Lehmann's bounds on two ³A₁ levels of two electrons on charges 1/2, 1 and 1/2 (isosceles triangle with apex angle 90°, R = 2 bohr)

Two electrons move in the continuum around fixed point charges: X(1) and X(3) are each a distance R from X(2), at an angle of 90°, where R = 2. In atomic units Ĥ = h₁ + h₂ + 1/r₁₂, with h = −∇²/2 − (1/2)/r_X(1) − 1/r_X(2) − (1/2)/r_X(3). Energies omit the Coulomb energy among the centres, 2·(1/2)/2 + (1/4)/2.828 ≈ 0.588. The point group is C2v, with X(1) at (0, 1.41, −0.71), X(2) at (0, 0, 0.71) and X(3) at (0, −1.41, −0.71). In the sector ³A₁ (totally symmetric), the levels are E₀ ≤ E₁ ≤ …, with each multiplet counted once. Enclose the lowest few together.

Energy bounds are rounded outwards (lower ones and ρ down, upper ones up), and certified gaps are rounded up. The height above E₀ and its percentage come from the printed bounds.

The states of h below −0.096 are counted by the eigenvalues above 1 of its Birman–Schwinger kernel. Expanding that in 1518 Sturmians, with a bound on the rest, shows that eigenvalue number 31 is at most 0.931, so there are only 30: 13×a₁ + 7×b₂ + 7×b₁ + 3×a₂. Gaussian orbitals |i⟩ approximate those, and 5×a₁ + 3×b₂ + a₂ + 2×b₁ more allow for correlation. Bounds on their residuals prove h ≥ Σ eᵢ|i⟩⟨i| − 0.096(1 − P), where P projects on all 41. These are the main ones used below, with their radius about the centre of charge, their mean inverse distance from each kind of centre (which shows where they sit) and their e:

orbital | √⟨r²⟩ | ⟨1/r_X(1)⟩ | ⟨1/r_X(2)⟩ | e
1a₁ | 1.61 | 0.55 | 1.02 | −1.0100
2a₁ | 2.86 | 0.45 | 0.51 | −0.4938
3a₁ | 4.6 | 0.26 | 0.35 | −0.3483
4a₁ | 5.6 | 0.25 | 0.23 | −0.2349
5a₁ | 6.4 | 0.20 | 0.21 | −0.2158
6a₁ | 6.3 | 0.20 | 0.21 | −0.2141
7a₁ | 9.1 | 0.14 | 0.17 | −0.1738
8a₁ | 11 | 0.14 | 0.13 | −0.1307

Without repulsion a configuration has its bare energy, the sum of its e. A state with an electron outside P is only known to lie above −1.0100 − 0.096 = −1.1060, a ceiling on every bound from these orbitals. Bazley's projection restores part of the repulsion: by Cauchy–Schwarz, 1/r₁₂ is at least the operator that is (Q r₁₂ Q)⁻¹ on a set Q of configurations and 0 elsewhere, so that replacement lowers every level.

Alone in Q, a configuration is lifted by 1/⟨r₁₂⟩, which is less than its true ⟨1/r₁₂⟩, while the others stay at their bare energies. The lowest few are:

sector | configuration | bare | ⟨r₁₂⟩ | bare + 1/⟨r₁₂⟩ | ⟨1/r₁₂⟩
³A₁ | 1a₁ 2a₁ | −1.0100 − 0.4938 = −1.5038 | 3.331 | −1.20 | 0.351
³A₁ | 1a₁ 3a₁ | −1.0100 − 0.3483 = −1.3583 | 4.451 | −1.13 | 0.263
³A₁ | 1a₁ 4a₁ | −1.0100 − 0.2349 = −1.2449 | 5.497 | −1.06 | 0.220
³A₁ | 1a₁ 5a₁ | −1.0100 − 0.2158 = −1.2258 | 6.191 | −1.06 | 0.196
³A₁ | 1a₁ 6a₁ | −1.0100 − 0.2141 = −1.2241 | 5.975 | −1.06 | 0.200
³A₁ | 1a₁ 7a₁ | −1.0100 − 0.1738 = −1.1838 | 8.605 | −1.07 | 0.146
³A₁ | 1a₁ 8a₁ | −1.0100 − 0.1307 = −1.1407 | 10.52 | −1.05 | 0.123

That projection supplies a ρ ≤ Eₙ. Take the lowest n Ritz functions ψ of K correlated Gaussians, with upper bounds λ and residuals r = (Ĥ − λ)ψ. If their matrix of (Ĥ − x)(Ĥ − ρ) has k negative eigenvalues, then at least k levels lie between x and ρ, so Eₙ₋ₖ > x. That is Lehmann's bound. Even with half its kinetic energy, h is certified to stay above −1.54. So with T the electrons' kinetic energy and any s > 0, Ĥ + c ≥ (T + s)/2 for c = 3.08 + s/2. Dividing the product by Ĥ + c gives a weighted bound, in which (ρ + c)μ takes the place of ‖r‖² when x is near λ, for a certified μ ≥ 2⟨r|(T + s)⁻¹|r⟩. For comparison, "one by one" estimates the gap from applying that to single functions from the top down, each taking as its ρ the better of the result for the level above and Bazley's bound on it.

³A₁ has 18·17/2 (a₁⊗a₁) + 10·9/2 (b₂⊗b₂) + 9·8/2 (b₁⊗b₁) + 4·3/2 (a₂⊗a₂) = 240 configurations. With Q made from the lowest orbitals:

orbitals | size of Q | E₀ ≥ | E₁ ≥ | E₂ ≥
3 | 1 | −1.3583 | −1.2449 | −1.2258
6 | 6 | −1.2258 | −1.2241 | −1.2023
9 | 9 | −1.2258 | −1.2241 | −1.2016
13 | 21 | −1.2017 | −1.1838 | −1.1407
30 | 123 | −1.2003 | −1.1346 | ceiling
35 | 168 | −1.1981 | −1.1339 | ceiling
41 | 240 | −1.1931 | −1.1320 | ceiling

Take n = 2, ρ = −1.106, s = 1 and c = 3.58. In brackets is each Ritz value's gap to its weighted lower bound, with both rounded outwards:

K | λ₀ | λ₁ | seconds
8 | −1.171 (1.537) | −1.117 (0.796) | 0.4
16 | −1.1851 (0.4762) | −1.1274 (0.2986) | 1.1
32 | −1.1893 (0.0941) | −1.1300 (0.0924) | 2.4
64 | −1.1904 (0.0082) | −1.1305 (0.0224) | 6.2
128 | −1.1905 (0.0015) | −1.1306 (0.0036) | 20
256 | −1.19054 (0.00019) | −1.13068 (0.00044) | 78

At K = 256, the certified gaps compare with the estimates from the matrix's diagonal alone:

level | ‖r‖²/(ρ − λ) | unweighted gap | μ(ρ + c)/(ρ − λ) | weighted gap | one by one
E₀ | 0.00965/0.08454 ≈ 0.11 | 0.25 | 5.92×10⁻⁶·2.474/0.08454 ≈ 0.00017 | 0.00019 | 0.00024
E₁ | 0.00740/0.02468 ≈ 0.30 | 0.18 | 4.28×10⁻⁶·2.474/0.02468 ≈ 0.00043 | 0.00044 | 0.00043

Unweighted, λ − ‖r‖²/(ρ − λ) is lower for the top function (about −1.43) than for the first (−1.30), and counting down from ρ gives the lowest bound to E₀.

level | leading configurations (uncertified) | best enclosure | height above E₀
E₀ | 1a₁ 2a₁ 84%, 1a₁ 5a₁ 5% | [−1.19073, −1.19054] | —
E₁ | 1a₁ 3a₁ 74%, 1a₁ 7a₁ 21% | [−1.13112, −1.13068] | [0.05942, 0.06005] (±0.53%)